5 repelling beads joined by 4 springs into a chain of 5

Classical beads a to e move in three dimensions. Each of the springs ab, bc, cd, de has the energy r²/2, and each of the 10 pairs of beads adds 1/r, r being their distance. Springs can cross. Enclose the lowest energy E₀.

Bounds are rounded outwards (lower ones down, upper ones up), and the best c down. Gaps come from the printed bounds.

For any w > 0, 1/r ≥ m(w) − wr²/2 with m = (3/2)w^(1/3), and equality at w = 1/r³. Giving each pair a weight w leaves Σ m(w) plus a quadratic form in the positions, with the matrix Ω = L − L(w), where L is the springs' graph Laplacian and L(w) that of the weights. So Ω ⪰ 0 proves E₀ ≥ Σ m(w).

Equal weights. The degrees are 1, 2, 2, 2, 1, and det(λ − L) = λ(λ² − 3λ + 1)(λ² − 5λ + 5). Its lowest nonzero root, 0.38197, must cover the eigenvalue 5w of L(w), so w = 0.07639 (rounded down) and E₀ ≥ 6.36.

Paths. There are 4, 3, 2, 1 pairs at graph distances D = 1, 2, 3, 4. Try w = c/D³. By Cauchy–Schwarz a pair's r² is at most D times the sum of r² along a shortest path, so it loads each spring there by c/D², shared equally among such paths. The loads, divided by c, are
bc cd: 1 + 2/4 + 2/9 + 1/16 = 1.7847
ab de: 1 + 1/4 + 1/9 + 1/16 = 1.4236
Loads up to 1 keep Ω ⪰ 0, so c ≈ 0.5603. The unrounded c gives m ≈ 1.2366, 0.6183, 0.4122, 0.3092 and E₀ ≥ 7.93. Testing Ω directly allows c = 0.6, for 8.118.

Free weights. E is convex in the Gram matrix of the beads, so its minimum in 4 dimensions is easy to find, and its unrounded distances give the best w, here rounded down.
pairs | D | r | w | m
ab de | 1 | 1.114 | 0.723 | 1.34629
bc cd | 1 | 1.223 | 0.546 | 1.22600
ac ce | 2 | 2.337 | 0.0783 | 0.64172
bd | 2 | 2.446 | 0.0683 | 0.61315
ad be | 3 | 3.559 | 0.0221 | 0.42094
ae | 4 | 4.673 | 0.00979 | 0.32089
Ω has the diagonal 0.167, 0.641, 0.751, 0.641, 0.167, and exact elimination finds only the positive pivots 0.167, 0.181, 0.134, 0.006. So E₀ ≥ 8.2039. Weights of 14 digits (<0.01 s) give 8.2077559, and with the best of 150 descents in 3D,
8.2077559 ≤ E₀ ≤ 8.2077560.

Relative to the upper bound, the gap is 23% with equal weights, 3.4% with paths, 1.1% with the best c and under 0.0001% with free weights. The relaxed optimum spans 1 dimension (numerically), with Σx² = 13.9 along its principal axis. In a ground state the form ½ Σ Ω_ij x_i·x_j of the 14-digit weights can't exceed their gap, 1×10⁻⁷. Past its lowest 2, the eigenvalues of that Ω exceed 0.20, so the squared distances from a line sum to at most 1×10⁻⁶.